Gap of a frustration-free condensate with 4 modes

N bosons with annihilators a, b, c, d have the Hamiltonian H/N, where H = 2B₁†B₁ + B₂†B₂ + 2B₃†B₃ + B₄†B₄ + B₅†B₅ and
B₁ = ab − 2ac
B₂ = ad − bc
B₃ = ad − 2c²
B₄ = b² − 2bc
B₅ = bd − 2cd
Bound the least nonzero level Δ as N → ∞.

All bounds are rounded outwards (lower ones down, upper ones up). The percentage width comes from the printed bounds.

H is a sum of positive terms hᵢⱼ, one for each pair of particles. On monomials in the creation operators it acts by differentiation, and is an integer matrix. It conserves n(b) + n(c) + 2n(d). Two particles: H = [[2,−4], [−4,8]] on ab,ac; H = [[3,0,−1,−8], [0,2,−2,0], [−1,−4,5,0], [−4,0,0,16]] on ad,b²,bc,c²; H = [[1,−2], [−2,4]] on bd,cd; and H = 0 on any other pair. So a pair term has norm at most 18.127.

Upper bounds. A condensate φ on which every B vanishes has zero energy. Move one boson to an eigenvector of the weighted sum of ∇B∇Bᵀ/|φ|². That state is an eigenstate of H/N up to an error of order 1/√N, so each nonzero eigenvalue x is at least Δ. A search for condensates with low x gave these examples. By amplitudes a:b:c:d,
1:0:0:0 has [[0,0,0,0], [0,2,−4,0], [0,−4,8,0], [0,0,0,3]], x²(x − 3)(x − 10) = 0, so Δ ≤ 3.
0:0:0:1 has [[3,0,0,0], [0,1,−2,0], [0,−2,4,0], [0,0,0,0]], x²(x − 3)(x − 5) = 0, so Δ ≤ 3.
8:12:6:9 has [[243,−54,−540,216], [−54,389,−634,−48], [−540,−634,2708,−480], [216,−48,−480,192]]/325, x²(8125x² − 88300x + 113187) = 0, so Δ ≤ 1.485.
2:2:1:1 has [[3,−1,−10,6], [−1,14,−24,−2], [−10,−24,88,−20], [6,−2,−20,12]]/10, x²(100x² − 1170x + 1681) = 0, so Δ ≤ 1.678.
1:2:1:2 has [[12,−2,−20,6], [−2,11,−18,−1], [−20,−18,76,−10], [6,−1,−10,3]]/10, x²(25x² − 255x + 328) = 0, so Δ ≤ (51 − √1289)/10 ≤ 1.510.

Lower bounds. H² sums products of pair terms that coincide (≥ 0), share one particle (T) or are disjoint (R ≥ 0). If T + tR ≥ κH for n particles and some fixed t, averaging over the n-subsets of N particles gives T + tR(n − 3)/(N − 3) ≥ κH(N − 2)/(n − 2). For large N the left side is at most H², so Δ ≥ κ/(n − 2). For n = 3, κ is the least generalized eigenvalue away from the zero mode. On the classes of connected states on which H acts:
a²b,a²c: H = [[4,−8], [−8,16]], T = [[40,−80], [−80,160]], κ = 10
a²d,ab²,abc,ac²: H = [[6,0,−1,−8], [0,6,−6,0], [−2,−12,15,−8], [−8,0,−4,32]], T = [[18,8,19,−144], [8,56,−72,48], [38,−144,197,−288], [−144,48,−144,672]], 6κ³ − 164κ² + 431κ + 5304 = 0, κ = −4.273
abd,acd,b³,b²c,bc²,c³: H = [[6,−6,0,−2,−8,0], [−6,15,0,0,−2,−24], [0,0,6,−4,0,0], [−1,0,−12,12,−4,0], [−4,−1,0,−4,26,0], [0,−4,0,0,0,48]], T = [[39,−68,12,12,−84,144], [−68,217,0,16,−18,−1056], [2,0,48,−44,16,0], [6,8,−132,130,−124,0], [−42,−9,48,−124,370,0], [24,−176,0,0,0,1536]], 71κ⁵ − 4399κ⁴ + 84103κ³ − 547963κ² + 298912κ + 5316384 = 0, κ = −2.427
ad²,b²d,bcd,c²d: H = [[6,0,−1,−8], [0,4,−4,0], [−2,−8,10,−4], [−8,0,−2,24]], T = [[18,4,8,−84], [4,26,−32,16], [16,−64,83,−108], [−84,16,−54,320]], 10κ³ − 191κ² + 565κ + 1693 = 0, κ = −1.799
bd²,cd²: H = [[2,−4], [−4,8]], T = [[10,−20], [−20,40]], κ = 5
That proves nothing.
For n = 4, t = 1, κ is the least generalized eigenvalue away from the zero mode. On the classes of connected states on which H acts:
a³b,a³c: H = [[6,−12], [−12,24]], T + R = [[120,−240], [−240,480]], κ = 20
a³d,a²b²,a²bc,a²c²: H = [[9,0,−1,−8], [0,10,−10,0], [−3,−20,25,−16], [−12,0,−8,48]], T + R = [[54,16,38,−288], [24,208,−256,160], [114,−512,722,−992], [−432,160,−496,1920]], 35κ³ − 2078κ² + 22688κ + 90048 = 0, κ = −3.064
a²bd,a²cd,ab³,ab²c,abc²,ac³: H = [[11,−10,0,−2,−8,0], [−10,26,0,0,−2,−24], [0,0,12,−8,0,0], [−2,0,−24,24,−12,0], [−8,−2,0,−12,44,−12], [0,−8,0,0,−4,72]], T + R = [[160,−264,36,42,−244,336], [−264,708,0,40,52,−1872], [12,0,240,−220,96,0], [42,40,−660,716,−700,144], [−244,52,288,−700,1660,−1248], [112,−624,0,48,−416,4320]], κ = −3.144
the 9 states connected to a²d²: κ = −2.226
abd²,acd²,b³d,b²cd,bc²d,c³d: H = [[10,−8,0,−2,−8,0], [−8,22,0,0,−2,−24], [0,0,9,−6,0,0], [−2,0,−18,18,−8,0], [−8,−2,0,−8,35,−6], [0,−8,0,0,−2,60]], T + R = [[118,−180,24,24,−176,240], [−180,540,0,28,14,−1500], [8,0,138,−124,48,0], [24,28,−372,390,−368,48], [−176,14,144,−368,968,−516], [80,−500,0,16,−172,2880]], κ = −1.691
ad³,b²d²,bcd²,c²d²: H = [[9,0,−1,−8], [0,6,−6,0], [−3,−12,15,−8], [−12,0,−4,32]], T + R = [[54,8,16,−168], [12,76,−92,48], [48,−184,248,−320], [−252,48,−160,784]], 12κ³ − 449κ² + 3418κ + 4096 = 0, κ = −1.050
bd³,cd³: H = [[3,−6], [−6,12]], T + R = [[30,−60], [−60,120]], κ = 10
That proves nothing.

Lower bounds on Δ as n grows. Knabe's version uses only the n-particle gap ε and the pair term's norm, and the other columns are κ/(n − 2):
n | largest matrix | gap ε of H ≥ | Knabe (ε − 18.127)/(n − 2) | t = 0 | t = 1 | t = 100 | seconds
3 | 6 | 2.34 | none | fails (≈ −4.3) | fails (≈ −4.3) | fails (≈ −4.3) | 0.02
4 | 9 | 3.675 | none | fails (≈ −2.1) | fails (≈ −1.6) | 0.296 | 0.04
5 | 12 | 5.138 | none | fails (≈ −1.3) | fails (≈ −0.62) | 0.991 | 0.05
7 | 20 | 8.229 | none | fails (≈ −0.55) | 0.178 | 1.34 | 0.09
10 | 36 | 12.67 | none | fails (≈ −0.057) | 0.646 | 1.414 | 0.1
15 | 72 | 20.12 | 0.153 | 0.304 | 0.956 | 1.436 | 0.4
25 | 182 | 34.91 | 0.729 | 0.596 | 1.17 | 1.453 | 2

So 1.453 ≤ Δ ≤ 1.485, a width of 2.2% of the upper bound. A worst state (uncertified) at n = 25, t = 100 has mean composition 16:45:11:28%, against 20:44:11:25% for the best condensate above.